Diamagnetism and the Landau bound combined

(a) A particle in the plane has H = Π² + V, where Π = p − A and ħ = 2m = 1. The field curl A is B = 4r² + 6, and V = r⁴/2. Enclose its lowest energy E₀ over all angular momenta.
(b) As in (a), with V = 2r⁴.
(c) As in (a), with V = 4r⁴.

Bounds are rounded outwards (lower ones down, upper ones up). Gaps and percentages come from the rounded numbers as printed.

(a) As [Π₁, Π₂] = iB, Π² − B is a square. By the diamagnetic inequality also Π² ≥ div W − W² for any radial field W, with div W = W′ + W/r. Mixing them in shares θ and 1 − θ gives H ≥ U = V + θB + (1 − θ)(div W − W²).

θ = 1 has U = r⁴/2 + 4r² + 6, and so E₀ ≥ 6.

θ = 0 with W = r has
  U = r⁴/2 + (2 − r²) = r⁴/2 − r² + 2
  U − 3/2 = r⁴/2 − r² + 1/2 = (1/2)(r² − 1)² ≥ 0
so E₀ ≥ 3/2 = 1.5.

θ = 9/10 with W = r²/2 + 6r has
  U = r⁴/2 + (9/10)(4r² + 6) + (1/10)(−r⁴/4 − 6r³ − 36r² + 3r/2 + 12) = 19r⁴/40 − 3r³/5 + 3r/20 + 33/5
  U − 33/5 = 19r⁴/40 − 3r³/5 + 3r/20 = (19/40)r²(r − 4/5)² + (4/25)r(r − 19/20)² + 7r/1250 ≥ 0
so E₀ ≥ 33/5 = 6.6.

Upper bound. Take A azimuthal, of size r³ + 3r. Radial states see the potential r⁶ + 13r⁴/2 + 9r². The state ψ = e^(−ar²/2) has ⟨rⁿ⁺²⟩/⟨rⁿ⟩ = (n + 2)/(2a), and kinetic energy a. So ⟨H⟩ = a + 6/a³ + 13/a² + 9/a, which has a minimum near a = 4.06, and a = 4 gives E₀ ≤ 4 + 3/32 + 13/16 + 9/4 = 229/32 < 7.157.

So 6.600 ≤ E₀ ≤ 7.157, a gap of 7.9% of ⟨Π²⟩ (7.07). Numerically (uncertified) E₀ ≈ 7.1281. On the same scale the lower bounds 6.000, 1.500 and 6.600 miss it by 16%, 80% and 7.5%, and the upper by 0.41%.

(b) θ = 1 has U = 2r⁴ + 4r² + 6, and so E₀ ≥ 6.

θ = 0 with W = r²/2 + 3r/2 has
  U = 2r⁴ + (−r⁴/4 − 3r³/2 − 9r²/4 + 3r/2 + 3) = 7r⁴/4 − 3r³/2 − 9r²/4 + 3r/2 + 3
  U − 9/4 = 7r⁴/4 − 3r³/2 − 9r²/4 + 3r/2 + 3/4 = r(r − 7/6)²(7r/4 + 31/12) + (67/48)(r − 13/18)² + 341/15552 ≥ 0
so E₀ ≥ 9/4 = 2.25.

θ = 9/10 with W = r²/2 + 13r/2 has
  U = 2r⁴ + (9/10)(4r² + 6) + (1/10)(−r⁴/4 − 13r³/2 − 169r²/4 + 3r/2 + 13) = 79r⁴/40 − 13r³/20 − 5r²/8 + 3r/20 + 67/10
  U − 53/8 = 79r⁴/40 − 13r³/20 − 5r²/8 + 3r/20 + 3/40 = (r − 1/2)²(79r²/40 + 53r/40 + 33/160) + r/40 + 3/128 ≥ 0
so E₀ ≥ 53/8 = 6.625.

Upper bound. Take A azimuthal, of size r³ + 3r. Radial states see the potential r⁶ + 8r⁴ + 9r². The state ψ = e^(−ar²/2) has ⟨rⁿ⁺²⟩/⟨rⁿ⟩ = (n + 2)/(2a), and kinetic energy a. So ⟨H⟩ = a + 6/a³ + 16/a² + 9/a, which has a minimum near a = 4.20, and a = 4 gives E₀ ≤ 4 + 3/32 + 1 + 9/4 = 235/32 < 7.344.

So 6.625 ≤ E₀ ≤ 7.344, a gap of 10% of ⟨Π²⟩ (7.08). Numerically (uncertified) E₀ ≈ 7.3001. On the same scale the lower bounds 6.000, 2.250 and 6.625 miss it by 18%, 71% and 9.5%, and the upper by 0.62%.

(c) θ = 1 has U = 4r⁴ + 4r² + 6, and so E₀ ≥ 6.

θ = 0 with W = r²/2 + 2r has
  U = 4r⁴ + (−r⁴/4 − 2r³ − 4r² + 3r/2 + 4) = 15r⁴/4 − 2r³ − 4r² + 3r/2 + 4
  U − 3 = 15r⁴/4 − 2r³ − 4r² + 3r/2 + 1 = r(r − 9/10)²(15r/4 + 19/4) + (121/80)(r − 4/5)² + 29r/400 + 4/125 ≥ 0
so E₀ ≥ 3.

θ = 9/10 with W = 7r has
  U = 4r⁴ + (9/10)(4r² + 6) + (1/10)(14 − 49r²) = 4r⁴ − 13r²/10 + 34/5
  U − 301/45 = 4r⁴ − 13r²/10 + 1/9 = 4(r² − 1/6)² + r²/30 ≥ 0
so E₀ ≥ 301/45 > 6.688.

Upper bound. Take A azimuthal, of size r³ + 3r. Radial states see the potential r⁶ + 10r⁴ + 9r². The state ψ = e^(−ar²/2) has ⟨rⁿ⁺²⟩/⟨rⁿ⟩ = (n + 2)/(2a), and kinetic energy a. So ⟨H⟩ = a + 6/a³ + 20/a² + 9/a, which has a minimum near a = 4.37, and a = 9/2 gives E₀ ≤ 9/2 + 16/243 + 80/81 + 2 = 3671/486 < 7.554.

So 6.688 ≤ E₀ ≤ 7.554, a gap of 12% of ⟨Π²⟩ (7.10). Numerically (uncertified) E₀ ≈ 7.5131. On the same scale the lower bounds 6.000, 3.000 and 6.688 miss it by 21%, 64% and 12%, and the upper by 0.58%.